The scattering parameter of the finite-range potential −r ln r in two dimensions, |m| = 1, bounded by its Born series

In the continuum in two dimensions, H = −∇² + g v(r) (ħ = 1, mass ½), with v(r) = −r ln r for r < 1 and v = 0 beyond. At zero energy and |m| = 1 the radial function R approaches r − a/r. How tightly do N Born terms confine a at g = −24 and g = 300, and what changes with |m| = 2?

Bounds are rounded outwards (lower ones down, upper ones up), as is the limit on the eigenvalues x, but coefficients in formulas go to the nearest. Percentages, except shares of μ, come from the printed numbers.

Expand R/r = Σ(−g)ⁿfₙ from the free solution f₀ = 1. Later orders are bounded and solve −fₙ₊₁″ − 3fₙ₊₁′/r = v fₙ with fₙ₊₁′(1) = −2fₙ₊₁(1). Then a = m₀g − m₁g² + m₂g³ − …, with mₙ = fₙ₊₁(1).

v f₀ = −r ln(r)
f₁ = 1/18 − 8r³/225 + r³ ln(r)/15
m₀ = 1/50 = 0.02
v f₁ = −r ln(r)/18 + 8r⁴ ln(r)/225 − r⁴ ln²(r)/15
f₂ = 37/16200 − 4r³/2025 + r³ ln(r)/270 + 409r⁶/1036800 − 67r⁶ ln(r)/43200 + r⁶ ln²(r)/720
m₁ = 9/12800 = 0.000703125
m₂ = 122249/4685120000, m₃ ≈ 9.770256×10⁻⁷, m₄ ≈ 3.664566×10⁻⁸, m₅ ≈ 1.374943×10⁻⁹, m₆ ≈ 5.159123×10⁻¹¹

These are moments of a positive measure μ on the eigenvalues x of the Birman–Schwinger kernel K = √v (−∇²)⁻¹ √v, and a = ∫ g dμ/(1 + gx). Here Tr K = 1/18 ≈ 0.055556 and Tr K² = 1/675 ≈ 0.0014815, which exceeds each x², so 0 < x < 1/25. For g > −25, Jensen's inequality for dμ shows that (g/50)/(1 + 9g/256) is below a for repulsion and above it for attraction. For x dμ it gives a ≤ g/50 − (9g²/12800)/(1 + 0.0371101g). For (1 − 25x)dμ, whose mean is (m₁ − 25m₂)/(m₀ − 25m₁) = 9520/453871, it gives a ≥ 0.00509202g/(1 + 9520g/453871) + 0.0149080g/(1 + g/25). With m₀m₂ − m₁² ≈ 2.7476×10⁻⁸, m₀m₃ − m₁m₂ ≈ 1.1938×10⁻⁹ and m₁m₃ − m₂² ≈ 6.1247×10⁻¹², the two-point Gauss rule sharpens the first formula to (g/50 + 0.000165888g²)/(1 + 0.0434506g + 0.000222910g²). Decimals are shown rounded, while these formulas, the Born sums and the bounds use unrounded ones. The tables use such rules for N moments, fixing nodes at the ends of the range as needed (Radau, Lobatto), and gaps are relative to a as found by direct integration.

At g = −24 the sector has no bound state, since 24 < 25:
N | Born sum | lower | upper | gap
1 | −0.4800 | −12.00 | −0.48 | 256%
2 | −0.8850 | −10.61 | −3.07 | 167%
3 | −1.246 | −9.20 | −4.18 | 111%
4 | −1.570 | −7.30 | −4.492 | 62%
5 | −1.862 | −4.75 | −4.50310 | 5.5%
6 | −2.124 | −4.520 | −4.503804 | 0.36%
7 | −2.361 | −4.50412 | −4.50381737 | 0.0067%
Direct integration (uncertified) gives −4.50381778, so the four-term sum misses by 65% and the Gauss rule by 0.26%.

At g = 300 the series diverges, its radius being below m₀/m₁ ≈ 28.44:
N | Born sum | lower | upper | gap
1 | 6.000 | 0.461 | 6.00 | 886%
2 | −57.28 | 0.519 | 1.133 | 98%
3 | 647.2 | 0.553 | 0.785 | 37%
4 | −7267 | 0.613 | 0.744 | 21%
5 | 81780 | 0.6154 | 0.6319 | 2.6%
6 | −920600 | 0.62478 | 0.6310 | 0.99%
7 | 1.036×10⁷ | 0.62485 | 0.62558 | 0.12%
Direct integration (uncertified) gives 0.62540, so the upper bound has 91% of the slack at N = 4. The hard sphere's a ≤ 1 beats the upper bound up to N = 2.

With |m| = 2, R approaches r² − a/r², R/r² = Σ(−g)ⁿfₙ, f₀ = 1 and −fₙ₊₁″ − 5fₙ₊₁′/r = v fₙ with fₙ₊₁′(1) = −4fₙ₊₁(1):
v f₀ = −r ln(r)
f₁ = 1/36 − 10r³/441 + r³ ln(r)/21
m₀ = 1/196 ≈ 0.005102041
v f₁ = −r ln(r)/36 + 10r⁴ ln(r)/441 − r⁴ ln²(r)/21
f₂ = 2/3969 − 5r³/7938 + r³ ln(r)/756 + 743r⁶/3969000 − 53r⁶ ln(r)/66150 + r⁶ ln²(r)/1260
m₁ = 3/49000 ≈ 0.00006122449
m₂ ≈ 8.358135×10⁻⁷, m₃ ≈ 1.178970×10⁻⁸
Now Tr K = 1/36 ≈ 0.027778 and Tr K² = 5/21168 ≈ 0.00023621, so 0 < x < 1/65. For g > −65, 0.00186881g/(1 + 0.00614426g) + 0.00323323g/(1 + g/65) ≤ a ≤ g/196 − (3g²/49000)/(1 + 0.0136516g). At g = −24 that is −0.17563 ≤ a ≤ −0.17489, around the integrated −0.1752151, a gap of 0.42% instead of 111%. The Gauss rule (g/196 + 0.0000275739g²)/(1 + 0.0174045g + 0.0000450344g²) gives a ≤ −0.1752068. Numerically, the largest x is 1/69.90 instead of 1/26.65, and its share of μ 78% instead of 92%.